Relaxation rate of a facilitated spin chain

In equilibrium the sites of an infinite chain independently hold 0 or 1, with probabilities 1/3 and 2/3. Site i is redrawn at rate 1 if at least one of the sets {i − 1}, {i + 1} and {i + 2} holds only 1's, and is frozen otherwise. Bound the generator's gap Δ.

All bounds are rounded outwards (lower ones down, upper ones up). The percentage width comes from the printed bounds.

Minus the generator is H = Σhᵢ, where hᵢ = g(1 − average over site i), and the rate g depends on the context, which is written with a dot for that site. A site with 11 on its right is always mobile, so that string can spread to free any site, and only constants are invariant.

On 2 free sites (in parentheses) between fixed ones, the nonzero blocks of H are
0(00,01,10,11)01 (and 1 more with this spectrum): [[2,−2,0,0], [−1,3,0,−2], [0,0,2,−2], [0,−1,−1,2]]/3, characteristic polynomial x(x − 1)(3x² − 6x + 2), eigenvalues 0, (3 − √3)/3, 1, (3 + √3)/3
0(00,01,10,11)10 (and 4 more with this spectrum): [[4,−2,−2,0], [−1,3,0,−2], [−1,0,3,−2], [0,−1,−1,2]]/3, eigenvalues 0, 1 (×2), 2
0(01,10,11)00: [[2,0,−2], [0,2,−2], [−1,−1,2]]/3, eigenvalues 0, 2/3, 4/3

On 3 free sites, the slowest blocks of H are
0(001,010,011,100,101,110,111)00: [[4,0,−2,0,−2,0,0], [0,4,−2,0,0,−2,0], [−1,−1,4,0,0,0,−2], [0,0,0,2,0,−2,0], [−1,0,0,0,3,0,−2], [0,−1,0,−1,0,4,−2], [0,0,−1,0,−1,−1,3]]/3, characteristic polynomial x(9x² − 24x + 14)(81x⁴ − 432x³ + 783x² − 564x + 130), eigenvalues 0, 0.437, (4 − √2)/3, 1.07, 1.43, …
1(000,001,010,011,100,101,110,111)00: [[2,0,0,0,−2,0,0,0], [0,4,0,−2,0,−2,0,0], [0,0,4,−2,0,0,−2,0], [0,−1,−1,4,0,0,0,−2], [−1,0,0,0,3,0,−2,0], [0,−1,0,0,0,3,0,−2], [0,0,−1,0,−1,0,4,−2], [0,0,0,−1,0,−1,−1,3]]/3, characteristic polynomial x(x − 1)(81x⁶ − 648x⁵ + 2043x⁴ − 3216x³ + 2622x² − 1020x + 140), eigenvalues 0, 0.286, 0.742, 1, 1.23, …

A short certificate, checked exactly, is M = 0.01{h₁,h₂} + 0.99{h₂,h₃} + {h₁,h₃} + ΣᵢΣ_P aᵢ(P) Pᵢ ≥ 0, where h = ΣP, with one projector P for each context:
context | a₁, a₂, a₃ | 1 − Σa
0·01 | 0.55, −0.28, 0.64 | 0.09
0·10 | −0.4, 1.1, 0.21 | 0.09
0·11 | 0.6, 0.3, 0.01 | 0.09
1·00 | 0.01, 0.4, 0.5 | 0.09
1·01 | 0.15, 0.2, 0.56 | 0.09
1·10 | −0.4, 1.38, −0.07 | 0.09
1·11 | 1, −0.1, 0.01 | 0.09
The anticommutators have total weight 1 at each distance up to 2, as in H², and farther terms commute and have products ≥ 0. So the translates of M add up to at most H² − 0.09H, and Δ ≥ 0.09.

Upper bounds. A test function Σₓe^(ikx)uₓ gives Δ ≤ f/S, its Dirichlet form over its variance, per site. Below, [w] is 1 where the string w occurs and 0 elsewhere. For u = [000000] at k = 0, f sums probability × rate × |change|² over one direction of each move that contributes: 00000(1→0)01 4/6561 × 1/3 × 4; 00000(1→0)1 4/2187 × 1/3 × 1; 10000(1→0)01 8/6561 × 1/3 × 1; 1(1→0)00000 4/2187 × 1/3 × 1. S is the Fourier sum of the covariances at all distances, and both come from unrounded values. The best few distinct bounds from each length of string, with k the best multiple of π/2 or π/3 for each u:
u | mean | covariance at distance 0, 1, … | k | S | f | Δ ≤
[0] | 1/3 | 2/9 | 0 | 2/9 | 52/243 | 26/27
[00] | 1/9 | 8/81, 2/81 | 0 | 4/27 | 40/243 | 10/9
[01] | 2/9 | 14/81, −4/81 | π | 22/81 | 76/243 | 38/33
[000] | 1/27 | 26/729, 8/729, 2/729 | 0 | 46/729 | 16/243 | 24/23
[101] | 4/27 | 92/729, −16/729, 8/729 | π | 140/729 | 52/243 | 39/35
[0000] | 1/81 | 80/6561, 26/6561, 8/6561, 2/6561 | 0 | 152/6561 | 16/729 | 18/19
[00000] | 1/243 | 242/59049, 80/59049, 26/59049, 8/59049, … | 0 | 158/19683 | 16/2187 | 72/79
[000000] | 1/729 | 0.00137, 0.000455, 80/531441, 26/531441, … | 0 | 1444/531441 | 16/6561 | 324/361
Optimizing u on 2, 3, 7, 9 sites (2, 4, 64, 256 parameters, 0.4 s) gives Δ ≤ 0.949, 0.897, 0.656, 0.612 at k = 0.

Lower bounds. Let εₘ be the least nonzero level of m consecutive terms with the worst fixed boundary. Terms more than 2 apart commute, so their products are ≥ 0, and ‖h‖ ≤ 1. Squaring the block and adding its translates, as Knabe did, then gives Δ ≥ (mεₘ − 2²)/(m − 2), which no length below makes positive. More flexibly, a semidefinite program makes Σᵢⱼhᵢhⱼ/(m − |i − j|) − γΣhᵢ/m + Y⊗1 − 1⊗Y ≥ 0 on the block, where Y acts on the excited states of m − 1 terms, within each class of strings that they connect. Over all translates Y cancels and only distant products are missing, so H² ≥ γH and Δ ≥ γ.
m | largest matrix | εₘ ≥ | that boundary | unknowns in Y | γ | seconds
3 | 8 | 0.2859 | 1…00 | 45 | 0.102 | 0.05
4 | 16 | 0.2237 | 1…00 | 217 | 0.110 | 0.07
5 | 32 | 0.1902 | 1…00 | 945 | 0.110 | 0.4
6 | 64 | 0.1699 | 1…00 | 3937 | 0.110 | 13
7 | 128 | 0.1566 | 1…00 | – | not run | 0.07
8 | 256 | 0.1474 | 1…00 | – | not run | 0.3

What mattered at m = 5. Each version of that inequality is limited by a worst block state (uncertified), whose products at distance 0, 1, … add up to about the best γ, in units of its energy. With Y = 0 it has 10, 28, 31, 23, 8% of its energy on successive terms, whereas Y forces equal shares.
version | % of its energy in the leading contexts | products by distance | γ
Y = 0 | 1·00: 95, 1·10: 4, 0·10: 1, the rest: <1 | 1.0000, −1.0487, 0.0505, 0.0024, 0.0001 | 0.00419
no products beyond distance 2 | 1·00: 94, 1·10: 4, 0·10: 1, the rest: 1 | 1.000, −0.938, 0.044 | 0.105
full | 1·00: 95, 1·10: 4, 0·10: 1, the rest: <1 | 1.000, −0.938, 0.046, 0.003, 0.0002 | 0.110

So 0.110 ≤ Δ ≤ 0.612, a width of 82% of the upper bound.